Weighted clusters for the spin-1/2 Heisenberg model on a bond-depleted simple cubic lattice, J = (1, 0.2, 0.5)

Spins 1/2 sit on an infinite simple cubic lattice with 1/3 of its bonds removed. Its 3D cell has four sites (A1, A2, B1, B2), and B1(−1,0,1) is B1 shifted by (−1,0,1) cells. Each cell's eight bonds form three symmetry classes:
class 1, J₁ = 1: A1–B1, A1–B1(−1,0,1), A2–B2, A2–B2(1,0,−1) (making chains)
class 2, J₂ = 0.2: A1–B2(0,1,0), A2–B1 (making dimers)
class 3, J₃ = 0.5: A1–A2(−1,0,0), A1–A2(−1,1,0) (making chains)
H = Σ J Sᵢ·Sⱼ counts each bond once, with ħ = 1. Bound the ground-state energy per site, e.

Bounds are rounded outwards (lower ones down, upper ones up). Unless stated otherwise, gaps and percentages come from the printed numbers.

Let c₁, c₂, c₃ be the means of ⟨S·S⟩ over each class. Then e = c₁ + 0.1 c₂ + 0.25 c₃. Adding angular momenta shows 2c₁ ≥ −1 on a two-arm star (A1, B1, B1(−1,0,1)), 2c₁ + c₂ ≥ −5/4 on a three-arm star (A1, B1, B2(0,1,0), B1(−1,0,1)) and 2c₁ + c₃ ≥ −5/4 on a three-arm star (A1, B1, A2(−1,0,0), B1(−1,0,1)). Multiplying by 0.15, 0.1 and 0.25 and summing gives e ≥ −0.5875.

Any state bounds e from above. These repeat a unit along the given cell vectors, perhaps with commuting or disjoint gates on top, so that interval arithmetic can evaluate them on the infinite lattice.
optimized unit | repeated by | e ≤
eight unentangled spins | (1,0,1) (1,0,−1) (0,1,0) | −0.3375 + 10⁻⁶
eight spins with 16 commuting gates exp(−iθSᶻSᶻ), one a bond, in local axes | (1,0,1) (1,0,−1) (0,1,0) | −0.4642
two 12-site clusters | (1,2,−1) (1,0,1) (1,−1,−1) | −0.4534
one 16-site cluster joined by four 4-site gates | (1,1,1) (1,1,−1) (1,−1,−1) | −0.4739

For Anderson's cluster bound, spread one cell's total couplings, 4 for c₁, 0.4 for c₂ and 1 for c₃, over the matching terms in a cluster, to make an operator W. Averaged over its symmetry copies, ⟨W⟩ = 4e in the ground state, so e ≥ λ/4 for its lowest eigenvalue λ. The weights can be tuned, and other terms added with weights that cancel over equivalent places, since neither changes that average. These are six of 47 clusters tried with tuned weights, each the best trade-off of bound and simplicity in its size range, except V, picked as a weaker contrast:
I, A1 with its five neighbours: A1, A2(−1,0,0), A2(−1,1,0), B2(0,1,0), B1, B1(−1,0,1)
II, A1 with its five neighbours and two further sites: A1, A2(−1,0,0), A2(−1,1,0), B2(0,1,0), B1, B1(−1,0,1), B2(−1,0,0), B2(0,0,−1)
III, A1 with its five neighbours and five further sites: A1, A2(−1,0,0), A2(−1,1,0), B2(0,1,0), B1, B1(−1,0,1), B2(−1,0,0), B2(0,0,−1), B2(−1,1,0), B2(0,1,−1), B1(−1,0,0)
IV, A1 with its five neighbours and seven further sites: A1, A2(−1,0,0), A2(−1,1,0), B2(0,1,0), B1, B1(−1,0,1), B2(−1,0,0), B2(0,0,−1), B2(−1,1,0), B2(0,1,−1), B1(−1,0,0), A2(0,1,0), A2(−1,1,1)
V, a class-3 bond with seven of its eight neighbours and four further sites: A1, A2(−1,0,0), A1(0,−1,0), A2(−1,1,0), B1(−1,0,0), B1, B1(−1,0,1), B2, B2(−1,0,0), B2(0,0,−1), A1(0,1,0), A2, A2(−1,0,1)
VI, A1 with its five neighbours and eight further sites: A1, A2(−1,0,0), A2(−1,1,0), B2(0,1,0), B1, B1(−1,0,1), B2(−1,0,0), B2(0,0,−1), B2(−1,1,0), B2(0,1,−1), B1(−1,0,0), A1(0,−1,0), A2(0,1,0), A2(−1,1,1)

The table has certified lower bounds on e, with the number of free weights in brackets. The gap is from a row's best bound to the best trial state's energy, relative to that energy's magnitude, 0.4739.
cluster | sites | bonds by class | equal weights | tuned weights | added pair terms | added four-site terms | gap | seconds
I | 6 | 2+1+2 | −0.5471 | −0.5471 (1) | none free | none free | 15% | <0.1
II | 8 | 4+1+2 | −0.5520 | −0.5437 (2) | −0.5431 (4) | −0.5431 (6) | 15% | 0.1
III | 11 | 6+2+2 | −0.5451 | −0.5410 (4) | −0.5390 (14) | −0.5389 (71) | 14% | 12
IV | 13 | 8+2+2 | −0.5457 | −0.5365 (5) | −0.5338 (16) | not run | 13% | 1
V | 13 | 6+4+4 | −0.5840 | −0.5433 (7) | −0.5358 (20) | not run | 13% | 2
VI | 14 | 8+2+3 | −0.5472 | −0.5360 (6) | −0.5336 (21) | not run | 13% | 3
On VI, tuned weights close 15% of the gap from −0.5472 and added pair terms 3.3%.

Number the sites of IV from 1 to 13. Each row's terms share its weight evenly.
for | terms | equal weight | mean in a ground state of that W | tuned weight
c₁ | 1–5, 1–6 | 1 | −0.452 | 2.82
c₁ | 2–7, 2–8 | 1 | −0.463 | 0.49
c₁ | 3–9, 3–10 | 1 | −0.479 | 0.4
c₁ | 4–12, 4–13 | 1 | −0.497 | 0.29
c₂ | 1–4 | 0.2 | −0.103 | 0.36
c₂ | 2–11 | 0.2 | −0.228 | 0.04
c₃ | 1–2 | 0.5 | −0.225 | 0.51
c₃ | 1–3 | 0.5 | −0.226 | 0.49
Equal weights let c₁ be −0.497 on 4–12 but −0.452 on the equivalent 1–5. Tuning gives these two terms the weights 0.15 and 1.4, and both means become −0.479 in a mixture of the tuned W's lowest states. For total Sᶻ = 1/2, 3/2, 5/2, 7/2, 9/2, W's lowest levels are −2.1459, −2.1459, −2.0697, −1.8790, −1.6304, and no other sector goes below the least of them. With these rounded weights, interval Cholesky factorization proves W ≥ −2.1460, so e ≥ −0.5365.

That optimum still tells apart operators that the lattice makes equivalent. Added terms equalize the sets (a) and (b) in turn, each the best of up to four tried, using three of the eleven further free weights.
set | added terms | mean just before its turn | weight
(a) | S·S on 3–11 | −0.117 | 0.091
(a) | S·S on 5–12, 6–13 | −0.208 | −0.091
(b) | S·S on 4–5, 4–6 | 0.145 | −0.099
(b) | S·S on 7–11, 8–11 | 0.180 | 0.04
(b) | S·S on 9–11, 10–11 | 0.187 | 0.059
The eight earlier weights are now 2.607, 0.478, 0.545, 0.37, 0.339, 0.061, 0.496, 0.504. With this rounding, W ≥ −2.1409, so e ≥ −0.5353, a gain of 0.0012. With unrounded weights, the two steps bring 43% and 57% of the gain. The table's −0.5338 comes from a separate certificate, with all 16 free weights tuned to seven decimals.

The best lower bound is the table's entry for VI with added pair terms, whose certificate isn't printed. So −0.5336 ≤ e ≤ −0.4739, which is 0.1364 to 0.1961 below the unentangled state's −0.3375. Quantum Monte Carlo on 1152 sites at temperature 1/40 gives an uncertified −0.4825 ± 0.0001, 86% of the way from the lower bound to the upper.
uncertified mean | optimum of cluster VI | best trial state | difference × coefficient in e
c₁ | −0.4803 | −0.4194 | 0.0609
c₂ | −0.1310 | −0.1356 | −0.0005
c₃ | −0.1607 | −0.1641 | −0.0009
The last column adds up to 0.0595, which differs from cluster VI's gap of 0.0597 owing to rounding.

Retuning cluster IV, without added terms, at other values of J₂ gives these bounds, beside its uncertified means:
J₂ | e ≥ | c₁ | c₂ | c₃
−0.4 | −0.5507 | −0.47 | 0.15 | −0.20
−0.2 | −0.5370 | −0.48 | 0.12 | −0.18
0 | −0.5269 | −0.49 | 0.03 | −0.16
0.4 | −0.5550 | −0.47 | −0.22 | −0.18
0.6 | −0.5809 | −0.45 | −0.29 | −0.18
1 | −0.6517 | −0.40 | −0.41 | −0.18
Used as a trial state at another J₂, the original ground state has energy e + (0.5 c₂)(J₂ − 0.2), which can't be below that row's bound. Since e ≤ −0.4739, J₂ = 1 gives c₂ ≥ (−0.6517 + 0.4739)/0.4 ≥ −0.445.